Six spin-½ bosons on Haldane's sphere at 2l = 4 with Coulomb repulsion, total spin 0

N = 6 spin-½ bosons share the 5 orbitals of one Landau level on a sphere, a finite shell with l = 2. That is the value 2l = N − 2 of the Moore–Read ν = 1 state. With n_m the number of pairs of angular momentum 2l − m (spin triplets for even m, singlets otherwise), and Haldane's pseudopotentials V_m as coefficients,
H = 1.0828 n₀ + 0.5732 n₁ + 0.4586 n₂ + 0.4115 n₃ + 0.3928 n₄.
These are the rounded values for 1/r (in units of e²/εℓ) in the n = 0 Landau level, with r the chord in magnetic lengths ℓ and radius √2. There is no neutralizing background. Bound the lowest energy E with total spin S = 0.

Bounds are rounded outwards (lower ones down, upper ones up), and the certificate's constant down. Gaps come from the printed numbers, and the shares of the excess are rounded to sum to 100%.

The 5 numbers n_m ≥ 0 sum to 15, of which S(S + 1)/2 + 3N(N − 2)/8 = 9 are triplets. Spread evenly over the pair states they give 10.607, the mean energy of all 175 states with S = S_z = 0. The best S = 0 vector in 119 occupation states (30 ms) gives E ≤ 9.194. Gaps to the upper bound are given as shares of the 1.413 gained below that mean.

Minimizing ⟨H⟩ over mean n_m, under conditions that every state obeys, bounds E from below. The rank-k density multipole has the square G_k = 6 + 2 Σ R_k(m) n_m ≥ 0, where the 6j symbol in R_k(m) = 5(−1)^m{2 2 4−m; 2 2 k} makes it a polynomial in x = (4 − m)(5 − m)/12 − 1: R₁ = x, R₂ = (12 x² + x − 4)/7. The spin density gives G′_k = 18 + 2 (Σ_triplet − 3 Σ_singlet) R_k n_m ≥ 0.
With G₁ alone, the minimum 8.369 has n₀ = 9/7, n₁ = 6 and n₂ = 54/7, where R₁ ≈ 0.667, 0, −0.500 and G₁ = 0.
With G₁ and G₂ alone, the minimum 8.611 has n₀ = 1.8, n₁ = 6, n₂ = 6 and n₄ = 1.2, where R₂ ≈ 0.286, −0.571, −0.214, 1.000 and G₁ = G₂ = 0.
Each row gives the bound, and the multipole that its minimum violates most (relative to its constant term), both from unrounded n_m.
conditions | E ≥ | gap | worst multipole | time
G_k, k ≤ 1 | 8.369 | 58% | G₂ = −3.4 | <1 ms
G_k, k ≤ 2 | 8.611 | 41% | all ≥ 0 | <1 ms
all G_k, G′_k | 8.611 | 41% | all ≥ 0 | <1 ms
Onsager's choice, subtracting the potential's own multipole expansion, gives 8.417 (gap 55%).

A rounded certificate for the full linear program subtracts
0.2373 G₁ + 0.0706 G₂ + 0.0722 (triplets − 9)
from H, leaving the constant −1.19760 and pair energies ≥ 0.65385. So E ≥ 15·0.65385 − 1.19760 ≥ 8.610. The best trial state's excess of 0.584 over that sits, by unrounded values, in G₂ (61%), n₃ (26%) and G₁ (13%). The unrounded certificate, which isn't printed, proves the stronger 8.611.

In all, 8.611 ≤ E ≤ 9.194, with the lower bound from the unrounded certificate.

The mean n_m at each optimum, and the structure factor from all the unrounded n_m (uncertified):
m | x | spread evenly | linear program | best trial
0 | 0.67 | 5.40 | 1.80 | 3.19
1 | 0 | 4.20 | 6.00 | 4.18
2 | −0.50 | 3.00 | 6.00 | 4.73
3 | −0.83 | 1.80 | 0 | 1.82
4 | −1.00 | 0.60 | 1.20 | 1.08
G_k/6 for k = 1, …, 4, linear program: 0, 0, 1.07, 1.83.
Best trial: 0.06, 0.83, 1.12, 1.31.

The same conditions, spin by spin:
S | E ≥ | E ≤
0 | 8.611 | 9.194
1 | 8.683 | 8.973
2 | 8.827 | 9.259
3 | 9.286 | 9.287
The ground state must have S = 0, 1 or 2. A Zeeman term −B S_z forces S = 3 when B > 0.460, and can't when 0 ≤ B < 0.156.